Building a superpotential for a sum of two powers, one function at a time

In the continuum in three dimensions, H = −∇² + V(r) (ħ = 1, mass ½), with V(r) = r − 15/r. Bound the lowest level E with ℓ = 0 and with ℓ = 1 by factorizing H. Errors are relative to the kinetic energy.

Bounds are rounded outwards (lower ones down, upper ones up). Errors come from the printed numbers, unless stated otherwise; those marked "under" are worst cases, rounded up.

For ℓ = 0 and any φ(r), let A = d/dr − 1/r + φ. On reduced radial functions H = A†A + L, where L = V + φ′ + 2φ/r − φ², so E ≥ inf L (Barta), as A†A ≥ 0. If the solution of Au = 0 has a finite norm and energy, it gives the upper bound ⟨L⟩. Maximizing inf L is a convex problem. Of 32 candidate terms, each step adds the one that does best and can be rounded and proved in interval arithmetic, with near ties going to the shorter formula. A few of the others, picked by rank, are compared with it, using unrounded and uncertified optima. The tables give each step's bounds, L at a few radii, and the time to round and prove the lower bound. Errors are measured from the middle of the node count's interval.

1. Alone, a constant leaves an error of 0.12%. Using 1/(0.5 + r) instead would make it 180 times as large, and using e^(−2r) instead would make it 230 times as large. With φ = 7.51, L = 0.02/r − 56.4001 + r ≥ −56.118, tightest at r ≈ 0.14. Here u = r exp(−7.51r).
2. Adding √(0.5 + r) removes 92% of the error. That gain would be 94% as large with r/√(0.25 + r²), 79% with 1/(0.5 + r) and under 1% with 1/r. With φ = 7.43 + 0.099√(0.5 + r), L = −0.14/r − 55.2098005 + 0.990199r + 0.198√(0.5 + r)/r − 1.47114√(0.5 + r) + 0.0495/√(0.5 + r) ≥ −56.0554, tightest at r ≈ 0.18. Here u = r exp(−7.43r − 0.066(0.5 + r)^(3/2)).
3. Adding e^(−2r) removes 97% of the error. That gain would be 98% as large with r e^(−2r), 78% with r/(0.04 + r²) and 38% with 1/r. With φ = 7.35 + 0.173056√(0.5 + r) + 0.027631e^(−2r), L = −0.3/r − 54.037474189568 + 0.970051620864r + 0.346112√(0.5 + r)/r − 2.5439232√(0.5 + r) + 0.086528/√(0.5 + r) − 0.009563420672√(0.5 + r)e^(−2r) + 0.055262e^(−2r)/r − 0.4614377e^(−2r) − 0.000763472161e^(−4r) ≥ −56.05038, tightest at r ≈ 0.17 and 0.56.

A validated node count gives −56.0502358 < E < −56.0502357, with a kinetic energy near 56.4.
step | lower | error | upper | error | L(0.02) | L(0.089) | L(0.18) | L(0.31) | L(0.6) | time
1 | −56.118 | 0.12% | −56.050166 | 0.00012% | −55.380 | −56.086 | −56.109 | −56.026 | −55.767 | 10 ms
2 | −56.0554 | 0.0092% | −56.0502339 | 3.3×10⁻⁶% | −56.0432 | −56.0519 | −56.0554 | −56.0486 | −55.9987 | 70 ms
3 | −56.05038 | 0.00026% | −56.05023578 | under 2×10⁻⁷% | −56.04920 | −56.05016 | −56.05037 | −56.05023 | −56.05035 | 0.2 s

Refitting without one term multiplies the final unrounded error by 95000 (a constant), 86 (√(0.5 + r)) and 37 (e^(−2r)).

For ℓ = 1, L = V + φ′ + 4φ/r − φ².

1. Alone, a constant leaves an error of 0.92%. Using 1/(2 + r) instead would make it 13 times as large, and using e^(−0.5r) instead would make it 16 times as large. With φ = 3.82, L = 0.28/r − 14.5924 + r ≥ −13.54, tightest at r ≈ 0.53. Here u = r² exp(−3.82r).
2. Adding √(2 + r) removes 95% of the error. That gain would be 97% as large with r/√(4 + r²). With φ = 3.195 + 0.3925√(2 + r), L = −2.22/r − 10.5161375 + 0.84594375r + 1.57√(2 + r)/r − 2.508075√(2 + r) + 0.19625/√(2 + r) ≥ −13.412, tightest at r ≈ 0.65. Here u = r² exp(−3.195r − 157(2 + r)^(3/2)/600).
3. Adding r e^(−0.5r) removes 99% of the error. That gain would be 98% as large with e^(−r). With φ = 3.071 + 0.48019√(2 + r) − 0.0386r e^(−0.5r), L = −2.716/r − 9.8922058722 + 0.7694175639r + 1.92076√(2 + r)/r − 2.94932698√(2 + r) + 0.240095/√(2 + r) + 0.037070668r√(2 + r)e^(−0.5r) − 0.193e^(−0.5r) + 0.2563812r e^(−0.5r) − 0.00148996r²e^(−r) ≥ −13.404873, tightest at r ≈ 0.36 and 0.94.

A validated node count gives −13.4047816 < E < −13.4047814, with a kinetic energy near 14.7.
step | lower | error | upper | error | L(0.1) | L(0.36) | L(0.61) | L(0.94) | L(2) | time
1 | −13.54 | 0.92% | −13.4031 | 0.011% | −11.69 | −13.45 | −13.52 | −13.35 | −12.45 | 10 ms
2 | −13.412 | 0.049% | −13.404770 | 0.000078% | −13.3792 | −13.4038 | −13.4118 | −13.4048 | −13.282 | 80 ms
3 | −13.404873 | 0.00062% | −13.40478148 | under 9×10⁻⁷% | −13.40321 | −13.404873 | −13.404824 | −13.404868 | −13.39784 | 0.1 s

These factorizations alone put the excitation energy between 42.64536 and 42.64560.